One electron on the bare nuclei of C₂H₈Si₂ (SMILES C=C([SiH3])[SiH3])

The 12 nuclei of C₂H₈Si₂ are fixed by this idealized Z-matrix, in bohr and degrees:
C1
C2 C1 2.55
Si3 C2 3.5 C1 125
Si4 C2 3.5 C1 125 Si3 180
H5 C1 2.05 C2 122 Si3 180
H6 C1 2.05 C2 122 Si3 0
H7 Si3 2.8 C2 109 C1 0
H8 Si3 2.8 C2 111 C1 −120
H9 Si3 2.8 C2 111 C1 120
H10 Si4 2.8 C2 109 C1 0
H11 Si4 2.8 C2 111 C1 120
H12 Si4 2.8 C2 111 C1 −120
One nonrelativistic electron in ℝ³ has H = −½Δ − Σ Zᵢ/rᵢ in atomic units. We enclose the deepest levels of this ion, C₂H₈Si₂⁴⁷⁺.

Bounds are rounded outwards (lower ones down, upper ones up). Percentages come from the printed numbers.

Near a nucleus Z, the other 11 attract by Φ + U₁ + U₂ + …, where the multipole Uₗ has the angular mean square (Mₗrˡ)²/(2l+1), so M₁ is the field. Its 1s level should be near e = −Z²/2 − Φ. Distances are shown rounded, but all sums use them unrounded.
Si3 and Si4: Φ = 6/5.38 + 6/3.5 + 14/5.73 + 1/7.28 + 1/5.76 + 3×1/2.8 + 1/8.17 + 2×1/6.45 ≈ 7.085, so e ≈ −105.085. The fields at Si3, 0.49 from C2, 0.43 from Si4, 0.21 from C1, 0.13 from H7 and 7 more, combine to M₁ = 0.995; M₂ = 0.176 and M₃ = 0.074.

Cutting space into disjoint balls and their exterior, with Neumann conditions, lowers every level. For a nucleus alone in a ball of radius d, the slopes of hydrogen's regular s and p solutions at Zd give floors, in units of Z²: Si (d = 1) has its first two levels above −0.501×196 and −0.127×196; C (d = 0.7) has no level under −0.522×36; H (d = 0.6) has no level under −2.557. In Si3's ball the others attract by at most Σ Z/(distance − 1) ≈ 6/4.38 + 6/2.5 + 14/4.73 + 1/6.28 + 1/4.76 + 3×1/1.8 + 1/7.17 + 2×1/5.45, which rounds up to 9.3. The exterior's potential is harmonic, so it is lowest on some ball's surface. For each ball, here are that attraction, the floors under its first two levels, and the floor under the potential on its surface.
ball | others | first | second | surface
C1 | 11.7 | −30.5 | – | −20.3
C2 | 15.2 | −34.0 | – | −23.8
Si3, Si4 | 9.3 | −107.5 | −34.2 | −23.3
H8 (the worst H) | 12.2 | −14.8 | – | −13.9
So at most 2 levels lie under ρ = −34.2, set by Si3's second level, and the ground energy is at least −107.5, against −1152 for the united atom. The balls tried give no ρ a full hartree above the 1s levels of C, so those aren't enclosed.

With that count, Temple's lower bound lies about σ²/(−34.2 − e) under the energy of a trial function with variance σ². A plain 1s has σ² ≈ M₁²/Z² + 9M₂²/2Z⁴ + 45M₃²/Z⁶. The factor 1 + Σ Uₗ(1/(lZ²) + r/((l+1)Z)), over l ≤ L, cancels those multipoles and gains about 9M₁²/4Z⁴ + 15M₂²/2Z⁶ + 525M₃²/8Z⁸.
Si3 and Si4: σ² ≈ 0.995²/196 + 0.176²/8537 + 0.074²/167323 ≈ 0.0051, and with every remainder bounded it is at most 0.0051, costing 0.0051/70.9 = 7.2×10⁻⁵. Polarizing gains 5.8×10⁻⁵ + 3.1×10⁻⁸ + 2.4×10⁻¹⁰, and leaves σ² ≤ 4.1×10⁻⁶, 6.0×10⁻⁸, 2.5×10⁻⁸ for L = 1, 2, 3.

Lehmann's method treats the 2 functions together: if (H−λ)(H−ρ) is negative on the span of m of them, m levels lie between λ and ρ. Terms between sites are bounded by Cauchy–Schwarz. This and Ritz's upper bounds take 0.2 s of interval arithmetic. The table has each level's enclosure without polarization, its widths before rounding as L grows, and the best enclosure.
level | near | L=0 | widths at L=1, 2, 3 | best | width/Φ
1 | Si3/Si4 | [−105.085431, −105.085358] | 6×10⁻⁸, 8×10⁻¹⁰, 3×10⁻¹⁰ | [−105.085416660, −105.085416659] | 1×10⁻⁸%
2 | Si3/Si4 | [−105.085431, −105.085358] | 6×10⁻⁸, 8×10⁻¹⁰, 3×10⁻¹⁰ | [−105.085416660, −105.085416659] | 1×10⁻⁸%

Si3 and Si4, 5.73 apart, have an element of H − e of at most 6×10⁻¹⁶ between their functions. Levels 1 and 2 aren't resolved, and differ by at most 1.0×10⁻⁹. The balls' −107.5 was 2.3% too low.